Handy–Bessis bounds for the asymmetric double well 2x⁶ − 2x⁵ − x⁴

A particle on the whole line has H = p² + V, with V = 2x⁶ − 2x⁵ − x⁴ and ħ = 2m = 1. V has a local minimum of −1.15 at x ≈ 1.13; a local minimum of −0.00179 at x ≈ −0.295; a local maximum of 0 at x = 0. Bound the lowest level, E₀.

Bounds, including derived ones, are rounded outwards (lower ones down, upper ones up). Widths come from the printed numbers.

The lowest state has no node, so μₜ = ∫xᵗψ dx are the moments of a positive measure. For a test function h, (H − E)h = R with
  R = −h″ + (2x⁶ − 2x⁵ − x⁴ − E)h.
At E = E₀, ∫Rψ dx = 0. Taking h = xᵗ gives
  2μₜ₊₆ − 2μₜ₊₅ − μₜ₊₄ − Eμₜ − t(t − 1)μₜ₋₂ = 0
With μ₀ = 1, in terms of E, μ₁, μ₂, μ₃, μ₄ and μ₅,
  μ₆ = 0.5E + 0.5μ₄ + μ₅
  μ₇ = 0.5E + 0.5Eμ₁ + 0.5μ₄ + 1.5μ₅
  μ₈ = 1 + 0.75E + 0.5Eμ₁ + 0.5Eμ₂ + 0.75μ₄ + 2μ₅
  μ₉ = 1 + E + 3μ₁ + 0.75Eμ₁ + 0.5Eμ₂ + 0.5Eμ₃ + μ₄ + 2.75μ₅

Their Hankel matrix must be positive. For instance,
  μ₄μ₆ − μ₅² = 0.5Eμ₄ + 0.5μ₄² + μ₄μ₅ − μ₅² ≥ 0
Where that fails, some h has R > 0, which the integral above forbids at E₀. At E = −0.4,
  h = x⁴ − 2x³ − 6x² + 6x + 15
  h″ = 12x² − 12x − 12
  R = 2x¹⁰ − 6x⁹ − 9x⁸ + 26x⁷ + 24x⁶ − 36x⁵ − 14.6x⁴ − 0.8x³ − 14.4x² + 14.4x + 18
R is positive, with minimum 0.48 at x ≈ 1.15. As h > 0 too, the local energy E + R/h exceeds E, and E₀ > −0.4 (Barta).
At E = 1.5,
  h = x⁶ − 2x⁵ − 20x⁴ + 26x³ + 130x² − 70x − 190
  h″ = 30x⁴ − 40x³ − 240x² + 156x + 260
  R = 2x¹² − 6x¹¹ − 37x¹⁰ + 94x⁹ + 228x⁸ − 426x⁷ − 371.5x⁶ + 453x⁵ + 190x⁴ + x³ + 45x² − 51x + 25
R is positive, with minimum 7.9 at x ≈ 1.49. Here h changes sign at x ≈ −1.18 and 1.59. Kept only where h < 0, so that hR < 0, the test function is a trial state of energy below E, so E₀ < 1.5.
The table has the best bounds found as more moments are used, each with an exactly checked h. Diagonalization guides the search for E. The interval's width is relative to the first excitation energy, E₁ − E₀ ≈ 2.92.

moments up to | matrix size | E₀ | width | seconds
x⁶ | 4 | ≥ −1.2 | — | 0.02
x⁸ | 5 | ≥ −1.2 | — | 0.03
x¹⁰ | 6 | ≥ −0.3 | — | 0.03
x¹² | 7 | [0.49, 1.4] | 0.31 | 0.04
x¹⁴ | 8 | [0.57, 1.00] | 0.15 | 0.04
x¹⁶ | 9 | [0.61, 0.92] | 0.11 | 0.04
x²⁰ | 11 | [0.789, 0.829] | 0.014 | 0.06
x²⁴ | 13 | [0.8067, 0.816] | 0.0032 | 0.1
x²⁸ | 15 | [0.8081, 0.80970] | 5.5×10⁻⁴ | 0.1
x³² | 17 | [0.80921, 0.80943] | 7.5×10⁻⁵ | 0.2
x⁴⁰ | 21 | [0.8092845, 0.8092904] | 2.0×10⁻⁶ | 0.3

Any positive factor may multiply both the measure and the test function, which changes the recursion. With moments up to x¹⁶, and factors scaled to the diagonalized state's size:

factor | E₀ | width
exp(−0.2x²) | [0.63, 0.88] | 0.086
exp(−0.6x²) | [0.75, 0.90] | 0.051
exp(−1.4x²) | [0.70, 0.851] | 0.052
exp(−0.1x⁴) | [0.74, 0.827] | 0.030
exp(−0.3x⁴) | [0.778, 0.821] | 0.015
exp(−0.6x⁴) | ≤ 0.93 | —

With the factor exp(−0.3x⁴),
  R = −h″ + 2.4x³h′ + (0.56x⁶ − 2x⁵ − x⁴ + 3.6x² − E)h
  0.56μₜ₊₆ − 2μₜ₊₅ − μₜ₊₄ + 1.2(2t + 3)μₜ₊₂ − Eμₜ − t(t − 1)μₜ₋₂ = 0
At E = 0.77,
  h = x⁸ − 0.5x⁷ − 5x⁶ + 3.6x⁵ + 17x⁴ − 1.3x³ − 23x² + 22.7x + 58.6
  h′ = 8x⁷ − 3.5x⁶ − 30x⁵ + 18x⁴ + 68x³ − 3.9x² − 46x + 22.7
  h″ = 56x⁶ − 21x⁵ − 150x⁴ + 72x³ + 204x² − 7.8x − 46
  R = 0.56x¹⁴ − 2.28x¹³ − 2.8x¹² + 12.516x¹¹ + 30.12x¹⁰ − 48.528x⁹ − 118.05x⁸ + 116.557x⁷ + 182.666x⁶ − 135.712x⁵ − 114.89x⁴ + 65.201x³ + 24.67x² − 9.679x + 0.878
R is positive, with minimum 0.13 at x ≈ 0.146. Also h > 0, so E₀ > 0.77.
At E = 0.95,
  h = x⁶ − 2x⁵ − 10x⁴ + 0.4x³ + 18x² − 21x − 51
  h′ = 6x⁵ − 10x⁴ − 40x³ + 1.2x² + 36x − 21
  h″ = 30x⁴ − 40x³ − 120x² + 2.4x + 36
  R = 0.56x¹² − 3.12x¹¹ − 2.6x¹⁰ + 22.224x⁹ + 37.28x⁸ − 79.36x⁷ − 137.51x⁶ + 129.22x⁵ + 181.7x⁴ − 86.38x³ − 80.7x² + 17.55x + 12.45
R is positive, with minimum 0.18 at x ≈ −0.492. Here h changes sign at x ≈ −1.62 and 4.21, so E₀ < 0.95.

moments up to | E₀ with this factor | width | seconds
x⁶ | ≥ −139.4 | — | 0.03
x⁸ | [−35.0, 1.9] | 13 | 0.04
x¹⁰ | [−5.0, 1.9] | 2.4 | 0.05
x¹² | [0.2, 0.91] | 0.24 | 0.05
x¹⁴ | [0.778, 0.91] | 0.045 | 0.05
x¹⁶ | [0.778, 0.821] | 0.015 | 0.05
x²⁰ | [0.8059, 0.8104] | 0.0015 | 0.07
x²⁴ | [0.80896, 0.80940] | 1.5×10⁻⁴ | 0.1
x²⁸ | [0.809258, 0.809299] | 1.4×10⁻⁵ | 0.2
x³² | [0.8092862, 0.8092899] | 1.3×10⁻⁶ | 0.3
x⁴⁰ | [0.80928890, 0.80928894] | 1.4×10⁻⁸ | 0.5

E₀ is concave in the coefficient of x⁵ in V, with slope ⟨x⁵⟩. The same method gives E₀ ≥ 0.775294 at −2.06 and E₀ ≥ 0.8403477 at −1.94. The chords to E₀ ≤ 0.80928894 at −2 put ⟨x⁵⟩ in [0.517, 0.567], and diagonalization gives 0.541.

Perturbation theory about the oscillator 7.84x², whose lowest state is exp(−1.4x²), multiplies that state by 1 + h₁ + h₂ + …, with
  h₁ = (30000x + 218121x² + 28000x³ − 11550x⁴ + 23520x⁵ − 19600x⁶)/329280
Its partial sums, of the terms as rounded, compare with the best bounds on E₀ as follows.

order | energy term | sum | (sum − nearer bound)/(E₁ − E₀)
0 and 1 | 80957/54880 ≈ 1.4752 | 1.4752 | 0.23
2 | ≈ −0.2895 | 1.1857 | 0.13
3 | ≈ −0.1032 | 1.0825 | 0.094
4 | ≈ −0.2291 | 0.8534 | 0.015
5 | ≈ 0.9352 | 1.7886 | 0.34
6 | ≈ −9.5314 | −7.7428 | −2.9

Let E* be the lowest level for V = 2x⁶ − 2x⁵ − 0.5x⁴. With test functions exp(−0.3x⁴) h,
  R = −h″ + 2.4x³h′ + (0.56x⁶ − 2x⁵ − 0.5x⁴ + 3.6x² − E)h
  0.56μₜ₊₆ − 2μₜ₊₅ − 0.5μₜ₊₄ + 1.2(2t + 3)μₜ₊₂ − Eμₜ − t(t − 1)μₜ₋₂ = 0
  μ₆ = (50E − 180μ₂ + 25μ₄ + 100μ₅)/28
  μ₇ = (1250E + 350Eμ₁ − 4500μ₂ − 2100μ₃ + 625μ₄ + 2675μ₅)/196
  μ₈ = (19600 + 133750E + 35000Eμ₁ − 481500μ₂ + 9800Eμ₂ − 210000μ₃ − 15445μ₄ + 285000μ₅)/5488
At E = 0,
  h = x⁴ − 0.5x³ − x² + 4.3
  h′ = 4x³ − 1.5x² − 2x
  h″ = 12x² − 3x − 2
  R = 0.56x¹⁰ − 2.28x⁹ − 0.06x⁸ + 2.25x⁷ + 16.108x⁶ − 14x⁵ − 10.55x⁴ + 3.48x² + 3x + 2
R is positive, with minimum 0.32 at x ≈ 1.07. Also h > 0, so E* > 0.
At E = 1.16,
  h = x⁶ − 0.6x⁵ − 6x⁴ + 0.5x³ + 12.6x² − 8x − 25.4
  h′ = 6x⁵ − 3x⁴ − 24x³ + 1.5x² + 25.2x − 8
  h″ = 30x⁴ − 12x³ − 72x² + 3x + 25.2
  R = 0.56x¹² − 2.336x¹¹ − 2.66x¹⁰ + 12.58x⁹ + 27.056x⁸ − 39.29x⁷ − 84.884x⁶ + 60.896x⁵ + 95.5x⁴ − 36.58x³ − 34.056x² + 6.28x + 4.264
R is positive, with minimum 0.14 at x ≈ −0.437. Here h changes sign at x ≈ −1.55 and 2.54, so E* < 1.16.
Moments up to x⁴⁰ put E* in [1.02088030, 1.02088034], and E* − E₀ in [0.21159136, 0.21159144].